Random isotopes in a harmonic tetragonal lattice: the zero-point energy

Atoms of mass 1 on the infinite tetragonal lattice (square layers directly above one another) have one displacement x each. A site has 4 in-plane bonds and 2 interlayer bonds. A bond costs ½K(x_i − x_j)², with K = 4 (in-plane) and 1 (interlayer), and each site has a tether 2x². Independently, with probability 3/4, each atom has its mass multiplied by 3.
Bound the quantum ground-state energy per atom, e, with ħ = 1.

Bounds and ranges, including those in percent, are rounded outwards (lower ends down, upper ends up). Gaps and other percentages come from the printed bounds.

Let ξ = 1 or 1/3 be the factor on an atom's inverse mass, so that ξ_k = ⟨ξᵏ⟩ = 1/2, 1/3, 5/18, 7/27. With D the force-constant matrix in mass-weighted coordinates, e = ½ tr √D per atom. This is 2.30014 to 2.30015 if every ξ = 1, and 1.32798 to 1.32799 if every ξ = 1/3. It is jointly concave in the ξ's and, as a trace norm, jointly convex in their square roots. By Jensen's inequality, the uniform crystal with ξ = 1/2 gives e ≤ 1.6265, and that with ξ = 0.4665 ≤ ⟨√ξ⟩² gives e ≥ 1.5710. The latter is also the energy of two pure domains, up to rounding.

At most μ₀ = 1 mode per atom can have ω > 0. The moments μ_k = tr Dᵏ per atom are sums over closed walks on the atoms. Staying has the weight 22/m, and stepping along a bond −K/m. Using one atom j times brings a factor ξ_j:
μ₁ = 22ξ₁ = 11
μ₂ = 484ξ₂ + 66ξ₁² = 1067/6
μ₃ = 10648ξ₃ + 4356ξ₁ξ₂ = 33154/9
μ₄ = 234256ξ₄ + 127776ξ₁ξ₃ + 64914ξ₂² + 6660ξ₁²ξ₂ + 2304ξ₁⁴ = 2332567/27

Now 2e sums ω over the modes, and μ_k sums ω²ᵏ. By Hölder's inequality, e ≤ ½√(μ₀μ₁) ≤ 1.6584 and e ≥ ½√(μ₁³/μ₂) ≥ 1.3678. Polynomials that are nonnegative for ω ≥ 0 and have no odd power beyond ω, summed over the modes, do better:
(ω − 3)²(ω − 5)²(ω² + 16ω + 79) = ω⁶ − 83ω⁴ + 3811ω² − 15360ω + 17775 ≥ 0, so 30720e ≤ 17775μ₀ + 3811μ₁ − 83μ₂ + μ₃, or e ≤ 1.5827.
ω(ω − 3)²(ω − 5)²(79ω³ + 1264ω² + 7201ω + 15360) = 79ω⁸ − 5597ω⁶ + 145549ω⁴ − 2066175ω² + 3456000ω ≥ 0, so 6912000e ≥ 2066175μ₁ − 145549μ₂ + 5597μ₃ − 79μ₄, or e ≥ 1.5390.

Such polynomials with n double roots need the moments up to μ_2n, and the best roots are Gauss nodes. The moments are exact, from an expansion in the fluctuations of ξ with the listed number of terms.
n | μ_2n/μ_(2n−1) | terms | e ≥ | e ≤ | gap/upper bound | seconds from n − 1 to n
2 | 23.5 | 786 | 1.540 | 1.580 | 2.5% | 0.003
3 | 25.8 | 6682 | 1.5617 | 1.5738 | 0.77% | 0.008
4 | 26.8 | 52990 | 1.5689 | 1.5724 | 0.22% | 0.05
5 | 27.6 | 406700 | 1.57097 | 1.57215 | 0.075% | 0.5
6 | 28.2 | 3083236 | 1.57162 | 1.57208 | 0.029% | 6
In all, 1.57162 ≤ e ≤ 1.57208.

The random mixture lies 0.03% to 0.07% above two pure domains, so zero-point motion strictly favours demixing. At other probabilities, with n = 5 or the domains for the lower bound:
probability | μ₁ | μ₂ | e ≥ | e ≤ | excess over domains
0.1 | 308/15 | 498.47 | 2.20303 | 2.20347 | 0.004% to 0.025%
0.25 | 55/3 | 7601/18 | 2.05745 | 2.05821 | 0.01% to 0.06%
0.5 | 44/3 | 2684/9 | 1.81441 | 1.81553 | 0.01% to 0.09%
0.9 | 8.8 | 107.36 | 1.42519 (domains) | 1.42577 | at most 0.041%